Two strictly correlated electrons in a dot of 14 squares

In the continuous plane, the density ρ is constant on unit squares, listed with their lowest corners: A (1,0) 0.05, B (0,1) 0.05, C (1,1) 0.15, D (0,2) 0.1, E (3,2) 0.25, F (4,2) 0.15, G (5,2) 0.05, H (0,3) 0.1, J (1,3) 0.2, K (2,3) 0.3, L (3,3) 0.25, M (4,3) 0.15, P (3,4) 0.15, Q (4,4) 0.05. Pairs at distance d repel with w = 1/d. V is the least mean repulsion of any plan, a joint distribution of the 2 positions with density ρ.

Bounds on V are rounded outwards (lower ones down, upper ones up). Gaps come from the printed numbers.

With ∫rρ = (5.6, 6.1) and ∫r²ρ ≈ 39.93, the mean d² of a pair is at most 2(39.93 − 68.57/2) ≈ 11.3, which would need a fixed centre of mass. As w is falling and convex in d², V ≥ 0.297.

A plan on cell centres becomes a continuous one, with the same distances, when all particles slide together across their cells. This one gives V ≤ 0.370:
probability | cells | d² | repulsion, rounded
0.05 | AL | 13 | 0.277
0.05 | BL | 13 | 0.277
0.05 | CL | 8 | 0.354
0.1 | CP | 13 | 0.277
0.1 | DL | 10 | 0.316
0.1 | EH | 10 | 0.316
0.1 | EJ | 5 | 0.447
0.05 | EP | 4 | 0.500
0.15 | FK | 5 | 0.447
0.05 | GK | 10 | 0.316
0.1 | JM | 9 | 0.333
0.05 | KM | 4 | 0.500
0.05 | KQ | 5 | 0.447

For a lower bound, take any plan and round each coordinate up or down at random, independently and without bias, to a mesh of spacing h. That adds a variance of h²/6 on average, so if w″ ≤ κ the repulsion rises by at most κh²/6 for each pair and axis, or κh²/3 in all. Lowering 1/d to (3c² − d²)/(2c³) for d < c makes κ = 2/c³. Whatever the plan, each cell's weight goes equally to its corners, giving node occupations m. So for any potential u on the nodes, the rounded plan costs at least the mesh bound, Σmu + min(repulsion − Σu), minimized over all their configurations. For h = 1 and c = 2.8, with an optimal u rounded:
y = 0, x = 1, 2: m = 0.0125, 0.0125; u = 0, 0.019
y = 1, x = 0, 1, 2: m = 0.0125, 0.0625, 0.05; u = 0.012, 0.054, 0.093
y = 2, x = 0, 1, 2, 3, 4, 5, 6: m = 0.0375, 0.075, 0.0375, 0.0625, 0.1, 0.05, 0.0125; u = 0.047, 0.1, 0.176, 0.215, 0.198, 0.122, 0.054
y = 3, x = 0, 1, 2, 3, 4, 5, 6: m = 0.05, 0.1, 0.125, 0.2, 0.2, 0.0875, 0.0125; u = 0.056, 0.139, 0.222, 0.289, 0.237, 0.154, 0.07
y = 4, x = 0, 1, 2, 3, 4, 5: m = 0.025, 0.075, 0.125, 0.175, 0.15, 0.05; u = 0.048, 0.122, 0.198, 0.266, 0.22, 0.137
y = 5, x = 3, 4, 5: m = 0.0375, 0.05, 0.0125; u = 0.161, 0.144, 0.098
Rounded down, Σmu is 0.3642 and the minimum is −0.0434, with particles at (0, 2) and (4, 4).

Finer meshes, with upper bounds from sliding plans across cells of side h (the best of which stands for V in gap/V), give
h | nodes | c | mesh bound | κh²/3, rounded up | V ≥ | V ≤ | gap/V | time
1 | 28 | 2.8 | 0.320 | 0.031 | 0.289 | 0.370 | 24% | 0.02 s
1/2 | 83 | 2.7 | 0.3332 | 0.0085 | 0.3247 | 0.3486 | 7.0% | 0.02 s
1/3 | 166 | 2.6 | 0.3370 | 0.0043 | 0.3327 | 0.3452 | 3.6% | 0.04 s
1/4 | 277 | 2.6 | 0.3377 | 0.0024 | 0.3353 | 0.3437 | 2.5% | 0.09 s
1/6 | 583 | 2.5 | 0.3398 | 0.0012 | 0.3386 | 0.3428 | 1.2% | 0.4 s
1/8 | 1001 | 2.5 | 0.3400 | 0.0007 | 0.3393 | 0.3425 | 0.93% | 1 s

Averages over the finest plan (uncertified):
one electron in | its partner's position | distance
A, around (1.5, 0.5) | (2.9, 3.6) | 3.5
B, around (0.5, 1.5) | (3.2, 3.4) | 3.4
C, around (1.5, 1.5) | (3.5, 4.0) | 3.3
D, around (0.5, 2.5) | (3.6, 3.4) | 3.3
E, around (3.5, 2.5) | (2.0, 4.1) | 2.7
F, around (4.5, 2.5) | (2.1, 3.7) | 2.7
G, around (5.5, 2.5) | (2.7, 3.4) | 3.0
H, around (0.5, 3.5) | (3.5, 2.9) | 3.1
J, around (1.5, 3.5) | (4.2, 3.0) | 2.8
K, around (2.5, 3.5) | (4.2, 2.5) | 2.8
L, around (3.5, 3.5) | (0.8, 2.0) | 3.3
M, around (4.5, 3.5) | (1.7, 3.2) | 2.8
P, around (3.5, 4.5) | (2.7, 2.0) | 2.8
Q, around (4.5, 4.5) | (2.6, 2.8) | 2.6